The order of the low levels of Li₂H⁵⁺ (isosceles triangle with apex angle 120°, R = 0.6 bohr)

Two electrons move in the continuum around fixed nuclei: Li(1) and Li(2) are each a distance R from H, at an angle of 120°, where R = 0.6. In atomic units Ĥ = h₁ + h₂ + 1/r₁₂, with h = −∇²/2 − 3/r_Li(1) − 1/r_H − 3/r_Li(2). Energies omit the nuclear repulsion, 2·3/0.6 + 9/1.039 ≈ 18.66. The point group is C2v, with Li(1) at (0, 0.52, −0.04), H at (0, 0, 0.26) and Li(2) at (0, −0.52, −0.04). Levels are numbered 1¹A₁, 2¹A₁, … in each sector. How much of their order can be proved?

Bounds are rounded outwards (lower ones down, upper ones up). Gaps come from the printed numbers.

The states of h below −1.27 are counted by the eigenvalues above 1 of its Birman–Schwinger kernel. Expanding that in 1950 Sturmians, with a bound on the rest, shows that eigenvalue number 30 is at most 0.958, so there are only 29: 12×a₁ + 7×b₂ + 7×b₁ + 3×a₂. Gaussian orbitals |i⟩ approximate those, and 3×a₁ + 2×b₂ + a₂ + b₁ more allow for correlation. Bounds on their residuals prove h ≥ Σ eᵢ|i⟩⟨i| − 1.27(1 − P), where P projects on all 36. These are the main ones used below, with their radius about the centre of charge, their mean inverse distance from each kind of centre (which shows where they sit) and their e:

orbital | √⟨r²⟩ | ⟨1/r_Li(1)⟩ | ⟨1/r_H⟩ | e
1a₁ | 0.612 | 2.06 | 2.05 | −9.968
1b₂ | 0.753 | 2.21 | 1.48 | −7.769
2a₁ | 1.03 | 1.11 | 1.42 | −4.702
1b₁ | 1.07 | 1.06 | 1.15 | −4.522
3a₁ | 1.5 | 0.88 | 0.98 | −3.706
4a₁ | 1.3 | 1.10 | 0.99 | −3.295
2b₂ | 1.8 | 0.80 | 0.70 | −2.929
3b₂ | 1.6 | 0.80 | 0.78 | −2.806
1a₂ | 1.6 | 0.80 | 0.76 | −2.786

Without repulsion a configuration has its bare energy, the sum of its e. A state with an electron outside P is only known to lie above −9.968 − 1.27 = −11.238, a ceiling on every bound from these orbitals. Bazley's projection restores part of the repulsion: by Cauchy–Schwarz, 1/r₁₂ is at least the operator that is (Q r₁₂ Q)⁻¹ on a set Q of configurations and 0 elsewhere, so that replacement lowers every level. Here Q holds all 1296 products, and the true Ĥ in the same space gives upper bounds (39 s). Each gap is relative to the level's distance below the one-electron ion at −9.964.

level | leading configuration (uncertified) | its bare energy | lower | upper | gap
1¹A₁ | (1a₁)² 98% | −9.968 − 9.968 = −19.936 | −18.450 | −18.363 | 1.0%
1³B₂ | 1a₁ 1b₂ over 99% | −9.968 − 7.769 = −17.737 | −16.747 | −16.726 | 0.31%
1¹B₂ | 1a₁ 1b₂ 98% | −9.968 − 7.769 = −17.737 | −15.974 | −15.794 | 3.1%
2¹A₁ | (1b₂)² 93% | −7.769 − 7.769 = −15.538 | −14.188 | −14.066 | 3.0%
1³A₁ | 1a₁ 2a₁ 99% | −9.968 − 4.702 = −14.670 | −13.735 | −13.707 | 0.75%
1³B₁ | 1a₁ 1b₁ 99% | −9.968 − 4.522 = −14.490 | −13.580 | −13.553 | 0.75%
3¹A₁ | 1a₁ 2a₁ 95% | −9.968 − 4.702 = −14.670 | −13.561 | −13.482 | 2.2%
1¹B₁ | 1a₁ 1b₁ 97% | −9.968 − 4.522 = −14.490 | −13.442 | −13.373 | 2.0%
2³A₁ | 1a₁ 3a₁ 97% | −9.968 − 3.706 = −13.674 | −12.950 | −12.933 | 0.57%
4¹A₁ | 1a₁ 3a₁ 93% | −9.968 − 3.706 = −13.674 | −12.858 | −12.811 | 1.7%
3³A₁ | 1a₁ 4a₁ 96% | −9.968 − 3.295 = −13.263 | −12.441 | −12.393 | 2.0%
5¹A₁ | 1a₁ 4a₁ 87% | −9.968 − 3.295 = −13.263 | −12.355 | −12.244 | 4.9%
2³B₂ | 1a₁ 2b₂ 96% | −9.968 − 2.929 = −12.897 | −12.283 | −12.264 | 0.83%
2¹B₂ | 1a₁ 2b₂ 94% | −9.968 − 2.929 = −12.897 | −12.244 | −12.206 | 1.7%
3¹B₂ | 1a₁ 3b₂ 90% | −9.968 − 2.806 = −12.774 | −12.099 | −12.065 | 1.6%
3³B₂ | 1a₁ 3b₂ 93% | −9.968 − 2.806 = −12.774 | −12.094 | −12.062 | 1.5%
1¹A₂ | 1a₁ 1a₂ 92% | −9.968 − 2.786 = −12.754 | −12.077 | −12.043 | 1.6%
1³A₂ | 1a₁ 1a₂ 96% | −9.968 − 2.786 = −12.754 | −12.076 | −12.044 | 1.5%

The same calculation puts every other level at −11.848 or above, so exactly 10·1 + 8·3 = 34 states lie lower, counting each level's spin and spatial degeneracy. The proved order is 1¹A₁ < 1³B₂ < 1¹B₂ < 2¹A₁ < 1³A₁ < {1³B₁, 3¹A₁} < 1¹B₁ < 2³A₁ < 4¹A₁ < 3³A₁ < {5¹A₁, 2³B₂, 2¹B₂} < {3¹B₂, 3³B₂, 1¹A₂, 1³A₂}, with chains of overlapping enclosures in braces. Within braces, 2³B₂ lies below 2¹B₂.

Separate Temple–Lehmann bounds with correlated Gaussians narrow 1¹A₁ to [−18.3684220, −18.3684097], 1³B₂ to [−16.72729640, −16.72728909], 1¹B₂ to [−15.8095302, −15.8095109], 2¹A₁ to [−14.0785, −14.0767], 3¹A₁ to [−13.4974, −13.4920] and 4¹A₁ to [−12.8256, −12.8180]. That sharpens the order to 1¹A₁ < 1³B₂ < 1¹B₂ < 2¹A₁ < 1³A₁ < 1³B₁ < 3¹A₁ < 1¹B₁ < 2³A₁ < 4¹A₁ < 3³A₁ < {5¹A₁, 2³B₂, 2¹B₂} < {3¹B₂, 3³B₂, 1¹A₂, 1³A₂}. Within braces, 2³B₂ lies below 2¹B₂.

Where one configuration makes up at least half of both a triplet and a singlet of the same symmetry, the best of these enclosures test Hund's rule. The means are those of the pure configuration in each spin:

configuration | levels | ⟨r₁₂⟩ | ⟨1/r₁₂⟩ | singlet − triplet | lower level
1a₁ 1b₂ | 1³B₂, 1¹B₂ | 1.11, 0.657 | 1.02, 2.05 | [0.91775889, 0.91778550] | triplet
1a₁ 2a₁ | 1³A₁, 3¹A₁ | 1.18, 1.03 | 0.989, 1.27 | [0.2096, 0.2430] | triplet
1a₁ 1b₁ | 1³B₁, 1¹B₁ | 1.21, 1.08 | 0.962, 1.20 | [0.111, 0.207] | triplet
1a₁ 3a₁ | 2³A₁, 4¹A₁ | 1.52, 1.48 | 0.773, 0.946 | [0.1074, 0.1320] | triplet
1a₁ 4a₁ | 3³A₁, 5¹A₁ | 1.33, 1.31 | 0.897, 1.05 | [0.038, 0.197] | triplet
1a₁ 2b₂ | 2³B₂, 2¹B₂ | 1.81, 1.80 | 0.659, 0.740 | [0.020, 0.077] | triplet
1a₁ 3b₂ | 3³B₂, 3¹B₂ | 1.59, 1.58 | 0.750, 0.806 | [−0.037, 0.029] | undecided
1a₁ 1a₂ | 1³A₂, 1¹A₂ | 1.58, 1.57 | 0.751, 0.802 | [−0.033, 0.033] | undecided